Order of two Bloch levels at M in a tetragonal lattice with space group P4̄m2

A particle in the infinite continuum has H = −∇² + V, with

V = 0.1 C₁ − 0.05 C₂ − 0.05 C₃
C₁ = cos z
C₂ = cos x + cos y
C₃ = cos x sin z − cos y sin z

The coordinates are the phases bᵢ·r of the cell's reciprocal basis, so ∇² = ∂x² + ∂y² + 0.75∂z², with energies in units of ħ²b₁²/2m. Reciprocal vectors G = (h, j, l) have integer entries, and |G|² = h² + j² + 0.75l².

At Bloch vector k = (1/2, 1/2, 0), sector A is even under (x, y, z) → (−y, −x, −z), and odd under (−x, y, z). Sector B is even under (−x, y, z) and (−y, −x, −z). Bound their lowest levels, E_A and E_B, and Δ = E_B − E_A.

Bounds and percentage ranges are rounded outwards (lower limits down, upper ones up). Percentages, and bounds on Δ for this V, come from the printed numbers.

Term by term V ≥ −(0.1×1 + 0.05×2 + 0.05×2) = −0.3, and subdividing the cell proves V ≥ v = −0.201.

Sector A has symmetrized waves of kinetic energy 0.5, 1.25, 2.5, …, of which seven are needed.

function | kinetic energy t | mean square
f₁ = sin(x/2) sin(y/2) | 0.5 | 1/4
f₂ = sin(x/2) sin(y/2) cos z | 1.25 | 1/8
f₃ = sin(3x/2) sin(y/2) + sin(x/2) sin(3y/2) | 2.5 | 1/2
f₄ = sin(3x/2) sin(y/2) cos z + sin(x/2) sin(3y/2) cos z | 3.25 | 1/4
f₅ = sin(3x/2) sin(y/2) sin z − sin(x/2) sin(3y/2) sin z | 3.25 | 1/4
f₆ = sin(x/2) sin(y/2) cos 2z | 3.5 | 1/8
f₇ = sin(3x/2) sin(y/2) sin 2z − sin(x/2) sin(3y/2) sin 2z | 5.5 | 1/4

C₁f₁ = f₂
C₂f₁ = −f₁ + (1/2) f₃
C₃f₁ = (1/2) f₅
Vf₁ = 0.05 f₁ + 0.1 f₂ − 0.025 f₃ − 0.025 f₅
C₁f₂ = (1/2) f₁ + (1/2) f₆
C₂f₂ = −f₂ + (1/2) f₄
C₃f₂ = (1/4) f₇
Vf₂ = 0.05 f₁ + 0.05 f₂ − 0.025 f₄ + 0.05 f₆ − 0.0125 f₇

So f₁ has energy θ = 0.5 + 0.05 = 0.55, and squared couplings (after normalization) w₂ = 0.1²/2 = 0.005, w₃ = 0.025²×2 = 0.00125 and w₅ = 0.025² = 0.000625. Orthogonal to f₁ and f₂, H ≥ t + v ≥ 2.5 − 0.201 = 2.299. So E = 0.5424 is a lower bound if the Schur complement of H − E on f₁ and f₂ is nonnegative. Each other function lowers that by at most the product of its couplings over t + v − E, which leaves 1/4 × [[a, b], [b, c]], with
a = 0.0076 − 0.00125/1.7566 − 0.000625/2.5066 ≥ 0.00663
c = 0.3788 − 0.000625/2.5066 − 0.00125/2.7566 − (1/6400)/4.7566 ≥ 0.37806
b = 0.05
As a > 0 and ac ≥ b², E_A ≥ 0.5424. From above, f₁ + u f₂ has energy (0.55 + 0.1 u + 0.65 u²)/(1 + 0.5 u²), and u = −0.13 gives E_A ≤ 0.5434.

Sector B starts at t = 0.5, 1.25, 2.5, …, of which seven are needed.

function | t | mean square
g₁ = cos(x/2) cos(y/2) | 0.5 | 1/4
g₂ = cos(x/2) cos(y/2) cos z | 1.25 | 1/8
g₃ = cos(3x/2) cos(y/2) + cos(x/2) cos(3y/2) | 2.5 | 1/2
g₄ = cos(3x/2) cos(y/2) cos z + cos(x/2) cos(3y/2) cos z | 3.25 | 1/4
g₅ = cos(3x/2) cos(y/2) sin z − cos(x/2) cos(3y/2) sin z | 3.25 | 1/4
g₆ = cos(x/2) cos(y/2) cos 2z | 3.5 | 1/8
g₇ = cos(3x/2) cos(y/2) sin 2z − cos(x/2) cos(3y/2) sin 2z | 5.5 | 1/4

C₁g₁ = g₂
C₂g₁ = g₁ + (1/2) g₃
C₃g₁ = (1/2) g₅
Vg₁ = −0.05 g₁ + 0.1 g₂ − 0.025 g₃ − 0.025 g₅
C₁g₂ = (1/2) g₁ + (1/2) g₆
C₂g₂ = g₂ + (1/2) g₄
C₃g₂ = (1/4) g₇
Vg₂ = 0.05 g₁ − 0.05 g₂ − 0.025 g₄ + 0.05 g₆ − 0.0125 g₇

Here θ = 0.5 − 0.05 = 0.45, and w₂ = 0.1²/2 = 0.005, w₃ = 0.025²×2 = 0.00125 and w₅ = 0.025² = 0.000625. Keeping g₁ and g₂, with E = 0.4424 below 2.5 − 0.201:
a = 0.0076 − 0.00125/1.8566 − 0.000625/2.6066 ≥ 0.00668
c = 0.3788 − 0.000625/2.6066 − 0.00125/2.8566 − (1/6400)/4.8566 ≥ 0.37809
b = 0.05
As a > 0 and ac ≥ b², E_B ≥ 0.4424. From above, g₁ + u g₂ has energy (0.45 + 0.1 u + 0.6 u²)/(1 + 0.5 u²), and u = −0.13 gives E_B ≤ 0.4434.

So far −0.101 ≤ Δ ≤ −0.099, which already puts B lower. Now let P project on a sector's n functions of least kinetic energy, listed above or not. Ritz's upper bound ignores the rest. Schur's lower bound keeps the couplings to them, but lowers V to −0.201 among them. Aronszajn's lowers W = V + 0.201 ≥ 0 to WP(PWP)⁻¹PW, and also bounds the second level, which Temple's inequality needs.

sector | n | Ritz (upper) | Schur | Aronszajn | Temple | (upper − best lower)/splitting | time
A | 1 | 0.550 | 0.539 | 0.539 | 0.536 | 11% | 5 ms
A | 3 | 0.54277 | 0.54249 | 0.54249 | 0.54187 | 0.28% | 5 ms
A | 7 | 0.5425197 | 0.5425185 | 0.5425185 | 0.5425127 | 0.0012% | 5 ms
B | 1 | 0.4500 | 0.4408 | 0.4413 | 0.4392 | 8.7% | 5 ms
B | 3 | 0.44279 | 0.44253 | 0.44253 | 0.44192 | 0.26% | 5 ms
B | 7 | 0.44255055 | 0.44254954 | 0.44254954 | 0.44254397 | 0.0010% | 3 ms

Hence −0.09997016 ≤ Δ ≤ −0.09996795, and B is lower. Among all the levels at this k (uncertified), E_A is band 4 and E_B is band 1.

First-order perturbation theory gives Δ = −0.1. Second order gives 0.55 − 0.005/0.75 − 0.00125/2 − 0.000625/2.75 ≈ 0.542481 for A, which is provably too low, by 0.037% to 0.039% of |Δ|. For B it gives 0.45 − 0.005/0.75 − 0.00125/2 − 0.000625/2.75 ≈ 0.442481, which is provably too low, by 0.068% to 0.070% of |Δ|.

By Hellmann–Feynman, ⟨C⟩ is a level's slope in that term's amplitude. The means in the converged states are uncertified, and the last column is proved.

term | mean in f₁ | in state A | in g₁ | in state B | Δ without the term
C₁ | 0 | −0.13 | 0 | −0.13 | [−0.1000, −0.0999]
C₂ | −1 | −0.97 | 1 | 1.02 | [−0.000001, 0.000001]
C₃ | 0 | 0.01 | 0 | 0.01 | [−0.1000, −0.0999]